Stability against breakup of a biexciton with hole masses 12 and 1 and electron mass 1

Four point charges move in continuous three-dimensional space, with H = Σ pᵢ²/2mᵢ + Σᵢ<ⱼ qᵢqⱼ/rᵢⱼ and ħ = 1. Particles 1 to 4 have charges +1, +1, −1, −1 and masses 12, 1, 1, 1. E is the bottom of the spectrum, at zero total momentum, with identical particles symmetric in space. Labels such as 13 name groups of particles. Is there a bound state, and by how much?

All bounds are rounded outwards (lower ones down, upper ones up), with T and the required −V rounded up. Percentages come from the printed numbers and, except the first trial function's, are rounded down.

By the HVZ theorem the continuum starts at the lowest breakup into two fragments. A trial energy proves binding only against lower bounds on those. A fragment with no attraction counts as 0, and a pair with attraction −g/r and ν = 1/mᵢ + 1/mⱼ has −g²/(2ν). Triples are bounded below by a verified local energy (Barta) or by their pairs. Upper bounds come from Gaussians or from their own breakups. Rounded outwards:
13, 14: g = 1, ν = 13/12, energy [−0.46154, −0.46153]
23, 24: g = 1, ν = 2, energy −0.25
123, 124: [−0.46227, −0.46153], not shown to be below its pair 13
134: [−0.48932, −0.48513], at least 5.1% below its pair 13
234: [−0.26380, −0.26200], at least 4.8% below its pair 23

The breakups, up to symmetry, are:
fragments | their charges | energy
13 + 24 | 0, 0 | [−0.71154, −0.71153]
134 + 2 | −1, +1 | [−0.48932, −0.48513]
123 + 4 | +1, −1 | [−0.46227, −0.46153]
234 + 1 | −1, +1 | [−0.26380, −0.26200]
12 + 34 | +2, −2 | 0
The lowest is 13 + 24.

A first trial function is exp(−Σ aᵢⱼrᵢⱼ²), with a₁₃ = a₁₄ = 0.11, a₂₃ = a₂₄ = 0.029 and the rest zero. Its kinetic energy is (3/2)Σaν ≈ (3/2)(2 × 0.11 × 13/12 + 2 × 0.029 × 2) ≈ 0.532. Each ⟨1/r⟩ is √(8/(πΩ)), where Ω is the pair's resistance in a network of conductances aᵢⱼ: Ω₁₂ = 21.79, Ω₁₃ = Ω₁₄ = 8.143, Ω₂₃ = Ω₂₄ = 20.84, Ω₃₄ = 14.39. The potential energy is 0.3419 − 2 × 0.5592 − 2 × 0.3496 + 0.4207 ≈ −1.055. The total, about −0.523, is 26% short of −0.71154.

Sums of such Gaussians, symmetrized and with every aᵢⱼ locally optimized as a random search adds terms, under a growing cap on their widths, give in ball arithmetic the upper bounds U. Margins are relative, and rounded down.
Gaussians | U | margin below −0.71154 | seconds
1 | −0.613 | −13.9% | 0.02
3 | −0.700 | −1.63% | 0.07
8 | −0.730 | 2.59% | 0.3
20 | −0.74173 | 4.24% | 1.0
60 | −0.74387 | 4.54% | 2.9
200 | −0.74405 | 4.56% | 13

U first passes −0.71154 with eight Gaussians. The system is bound, by at least 0.0325. A separate splitting of H into triples gives E ≥ −0.8518, so the binding energy is at most 0.141.

In the last trial state (⟨1/r⟩ is rounded so as to raise the energy, and ⟨r⟩ is uncertified):
pairs | qᵢqⱼ | ⟨1/r⟩ | ⟨r⟩ | ⟨r⟩ of the pair alone
12 | +1 | 0.32545 | 3.94 | –
13, 14 | −1 | 0.66771 | 2.55 | 1.63
23, 24 | −1 | 0.40927 | 3.61 | 3.00
34 | +1 | 0.34041 | 3.90 | –
Its potential energy is thus V ≤ −1.4881, and its kinetic energy is found to be T ≤ 0.49045/m₁ + 0.13459/m₂ + 0.28431/m₃ + 0.28431/m₄. For other masses the same state, best dilated, gives E ≤ −V²/(4T). That proves binding if it's below each breakup whose fragments don't have opposite charges, since a 1/r tail binds any that do. For example:
change | T | E ≤ | those breakups ≥ | verdict
m₁ × 0.8 | 0.75430 | −0.7339 | −0.7029 (13 + 24) | bound
m₁ × 1.25 | 0.73591 | −0.7522 | −0.7188 (13 + 24) | bound
m₂ × 0.8 | 0.77773 | −0.7118 | −0.6838 (13 + 24) | bound
m₂ × 1.25 | 0.71717 | −0.7719 | −0.7394 (13 + 24) | bound
m₃ × 0.8 | 0.81516 | −0.6791 | −0.6838 (14 + 23) | undecided
m₃ × 1.25 | 0.68722 | −0.8055 | −0.8161 (13 + 24) | undecided
m₃ and m₄ × 0.8 | 0.88624 | −0.6246 | −0.5973 (13 + 24) | bound
m₃ and m₄ × 1.25 | 0.63036 | −0.8782 | −0.8439 (13 + 24) | bound
At the original masses it's enough that −V ≥ 1.4553 > √(4 × 0.74409 × 0.71154). The repulsions add up to at most 0.6659 and can only raise thresholds, so they could all be 4.9% stronger.

Suppose that only one level of the trial state's symmetry lay below ρ = −0.71154, which isn't proved. With the state's variance of 0.0103 and ρ − U ≥ 0.0325, Temple's inequality would give E ≥ −0.7440534 − 0.0103/0.0325 ≥ −1.061, no better than −0.8518. A further calculation, which weights the residual by the inverse kinetic energy (Lehmann and Goerisch), would give −0.744415. Without the hypothesis, this shows only that some level lies between that value and ρ.